Ground state of a quantum graph with two independent loops and nine Dirichlet ends

The wires are AD, CF, DG, EH, FI, HK, IJ, BO, CO, DO, GO, IO, JO, KO, KO of length 1; AB, AC, BE, EF, GJ, HO of length 2. On each, the Hamiltonian is −d²/dx². At an end marked O, ψ = 0. At the vertices A to K, ψ is continuous and its outgoing slopes add up to zero. Bound the lowest level λ₁.

Bounds are rounded outwards (lower ones down, upper ones up), and the tabulated energies are rounded up. Gaps come from the printed bounds.

The total length is 27, and every point has two routes to O that share no wire, so rearrangement onto an interval gives λ₁ ≥ π²/729 ≥ 0.0135.

The torsion function w solves −w″ = 1. Its vertex values, named after the vertices, obey Σ(own − neighbour's)/ℓ = Σℓ/2, summed over a vertex's wires, of lengths ℓ:

4A − B − C − 2D = 5
−A + 4B − E = 5
−A + 5C − 2F = 4
−2A + 6D − 2G = 3
−B + 4E − F − 2H = 5
−2C − E + 5F − 2I = 4
−2D + 5G − J = 4
−2E + 5H − 2K = 4
−2F + 6I − 2J = 3
−G − 2I + 5J = 4
−2H + 6K = 3

So (A, B, C, D, E, F, G, H, I, J, K) = (443, 363, 341, 279, 499, 427, 241, 348, 273, 239, 167)/102.

wire | ℓ | w, with x from the first end | maximum | ∫w | ∫w²
AB | 2 | 443/102 + 31x/51 − x²/2 | 4.528 at x = 31/51 | 8.569 | 36.86
AC | 2 | 443/102 + x/2 − x²/2 | 4.468 at x = 1/2 | 142/17 | 35.10
AD | 1 | 443/102 − 113x/102 − x²/2 | 4.343 at A | 3.623 | 13.34
BE | 2 | 121/34 + 5x/3 − x²/2 | 4.948 at x = 5/3 | 155/17 | 41.91
CF | 1 | 341/102 + 137x/102 − x²/2 | 4.186 at F | 3.848 | 14.87
DG | 1 | 93/34 + 13x/102 − x²/2 | 2.743 at x = 13/102 | 2.632 | 6.94
EF | 2 | 499/102 + 11x/17 − x²/2 | 5.101 at x = 11/17 | 9.745 | 47.61
EH | 1 | 499/102 − 50x/51 − x²/2 | 4.892 at E | 72/17 | 18.12
FI | 1 | 427/102 − 103x/102 − x²/2 | 4.186 at F | 3.515 | 12.54
GJ | 2 | 241/102 + 101x/102 − x²/2 | 2.853 at x = 101/102 | 5.373 | 14.48
HK | 1 | 58/17 − 65x/51 − x²/2 | 58/17 at H | 2.608 | 7.06
IJ | 1 | 91/34 + x/6 − x²/2 | 2.690 at x = 1/6 | 2.593 | 6.74
BO | 1 | 121/34 − 52x/17 − x²/2 | 121/34 at B | 1.863 | 4.53
CO | 1 | 341/102 − 145x/51 − x²/2 | 3.343 at C | 1.755 | 4.01
DO | 1 | 93/34 − 38x/17 − x²/2 | 93/34 at D | 1.451 | 2.73
GO | 1 | 241/102 − 95x/51 − x²/2 | 2.363 at G | 43/34 | 2.07
HO | 2 | 58/17 − 12x/17 − x²/2 | 58/17 at H | 4.078 | 10.30
IO | 1 | 91/34 − 37x/17 − x²/2 | 91/34 at I | 1.422 | 2.62
JO | 1 | 239/102 − 94x/51 − x²/2 | 2.343 at J | 1.255 | 2.03
KO | 1 | 167/102 − 58x/51 − x²/2 | 1.637 at K | 0.902 | 1.04
KO | 1 | 167/102 − 58x/51 − x²/2 | 1.637 at K | 0.902 | 1.04

For a positive function, the least value of −w″/w is a lower bound (Barta), so λ₁ ≥ 1/max w ≥ 0.1960. As a trial state, w gives λ₁ ≤ ∫w/∫w² ≈ 79.10/285.9, at most 0.2767.

Grounding one more vertex (ψ = 0 there) gives a lowest level of at most λ₂. The new torsion function peaks at 4.434 for A, 4.101 for B, 4.267 for C, 4.832 for D, 3.780 for E, 3.812 for F, 4.948 for G, 4.186 for H, 4.480 for I, 4.805 for J and 4.726 for K. With E grounded it has A = 27381/7459, B = 16169/7459, C = 19423/7459, D = 36637/14918, F = 19949/7459, G = 16386/7459, H = 15/13, I = 31063/14918, J = 15457/7459, K = 23/26 and peaks on AC, so Barta gives λ₂ ≥ 0.264.

The energy of w is 79.10/285.9 ≈ 0.2767, and its variance is 27/285.9 − 0.2767² ≈ 0.0179. Temple's inequality needs λ₂ above that energy, so 0.264 is of no use with w. Each further step solves −v″ = w and replaces w by v. The table gives its energy and variance, and Temple's bound both with λ₂ ≥ 0.264 and with λ₂ ≥ 0.515, which an exact count of levels proves.

step | upper | variance | lower, with 0.264 | with 0.515 | smaller gap/upper | time so far
1 | 0.2767 | 0.0179 | no bound | 0.2015 | 27% | <1 ms
2 | 0.26652 | 0.00058 | no bound | 0.2641 | 0.91% | 3 ms
3 | 0.26553 | 7.0×10⁻⁵ | no bound | 0.26524 | 0.11% | 5 ms
4 | 0.265383 | 1.09×10⁻⁵ | no bound | 0.265339 | 0.017% | 9 ms